Is there a gap in a qutrit chain with the move 10 ↔ 20?

Each site of an infinite chain has the states |0⟩, |1⟩, |2⟩, and H = Σhᵢ, where hᵢ acts on 2 consecutive sites as 2P₁ + P₂, with orthogonal projectors on
P₁: |10⟩ + |20⟩
P₂: the span of |11⟩, |12⟩, |21⟩
Bound Δ, the infimum of the positive spectrum over all finite defects and domain walls between zero-energy states.

All bounds are rounded outwards (lower ones down, upper ones up). The percentage width comes from the printed bounds.

The moves conserve the count N(1) + N(2). Up to period 3, the repeating patterns on which no term acts are 0 and 2.

Upper bounds. H maps a finite defect in such patterns only to other shapes and positions of it, and any positive level among these is at least Δ. A search of thousands of defects for low levels gave these examples:
- …000 1 000… and …000 2 000… form a closed class, which stays in place. On it H = [[1,1], [1,1]]. Here there is 1 zero mode, and the next level is 2.
- …000 1 222… cannot move. On it H = 1.
- …222 000… and …222 1 000… form a closed class, which stays in place. On it H = [[1,1], [1,2]]. Here the lowest level is (3 − √5)/2 ≤ 0.381967.

On 3 sites, h₁+h₂ splits the strings on which it acts into connected classes:
010 020 (and 3 more with this spectrum): [[1,1], [1,1]], eigenvalues 0, 2
011 (and 4 more with this spectrum): 1
110 120: [[2,1], [1,2]], eigenvalues 1, 3
111 (and 4 more with this spectrum): 2
210 220: [[2,1], [1,1]], characteristic polynomial x² − 3x + 1, eigenvalues (3 − √5)/2, (3 + √5)/2

A short certificate, checked exactly, is M = {h₁,h₂} + ΣᵢΣ_P aᵢ(P) g(P) Pᵢ ≥ 0, where h = Σg(P) P:
projector | g | a₁, a₂ | g − Σa
P₁ | 2 | 0.01, 1.62 | 0.37
P₂ | 1 | 0.62, 0.01 | 0.37
The anticommutators have total weight 1 at distance 1, as in H², and farther terms commute and have products ≥ 0. So the translates of M add up to at most H² − 0.37H, and Δ ≥ 0.37. On each class of connected states on which a term acts, M is
010 020: [[81,81], [81,81]]/50, eigenvalues 0, 81/25
011 (and 3 more with this spectrum): 1/100
100 200 (and 2 more with this spectrum): [[1,1], [1,1]]/100, eigenvalues 0, 1/50
110 120: [[212,181], [181,212]]/50, eigenvalues 31/50, 393/50
111 (and 4 more with this spectrum): 263/100
122: 31/50
210 220: [[212,131], [131,81]]/50, characteristic polynomial 2500x² − 14650x + 11, eigenvalues 0.000751, 5.86

Lower bounds. Let εₘ be the least nonzero level of m consecutive terms with open ends. Terms more than 1 apart commute, so their products are ≥ 0, and ‖h‖ ≤ 2. Squaring the block and adding its translates, as Knabe did, then gives Δ ≥ (mεₘ − 2)/(m − 1). Gosset and Mozgunov's weights j(m + 1 − j) on the terms give (28/27)(ε₆ − 3/14) at m = 6. More flexibly, a semidefinite program makes Σᵢⱼhᵢhⱼ/(m − |i − j|) − γΣhᵢ/m + Y⊗1 − 1⊗Y ≥ 0 on the block, where Y acts on the excited states of m − 1 terms, within each class of strings that they connect. Over all translates Y cancels and only distant products are missing, so H² ≥ γH and Δ ≥ γ.
m | largest matrix | εₘ ≥ | in the class of | Knabe | Gosset–Mozgunov | unknowns in Y | γ | seconds
2 | 2 | 0.3819 | 210 | none | none | 4 | 0.381966 | 0.05
3 | 4 | 0.3819 | 0210 | none | none | – | not run | 0.02
4 | 4 | 0.3819 | 00210 | none | none | – | not run | 0.05
5 | 8 | 0.3819 | 000210 | none | 0.105 | – | not run | 0.1
6 | 8 | 0.3819 | 0000210 | 0.0582 | 0.173 | – | not run | 0.3

What mattered at m = 2. Each version of that inequality is limited by a worst block state (uncertified), whose products at distance 0, 1, … add up to about the best γ, in units of its energy. With Y = 0 it has 62, 38% of its energy on successive terms, whereas Y forces equal shares.
version | % of its energy in the leading parts of h | products by distance | γ
Y = 0 | P₂: 62, P₁: 38 | 1.379, −1.940 | none
full | P₂: 72, P₁: 28 | 1.276, −0.894 | 0.381966

So 0.381966 ≤ Δ ≤ 0.381967, a width of under 0.001% of the upper bound.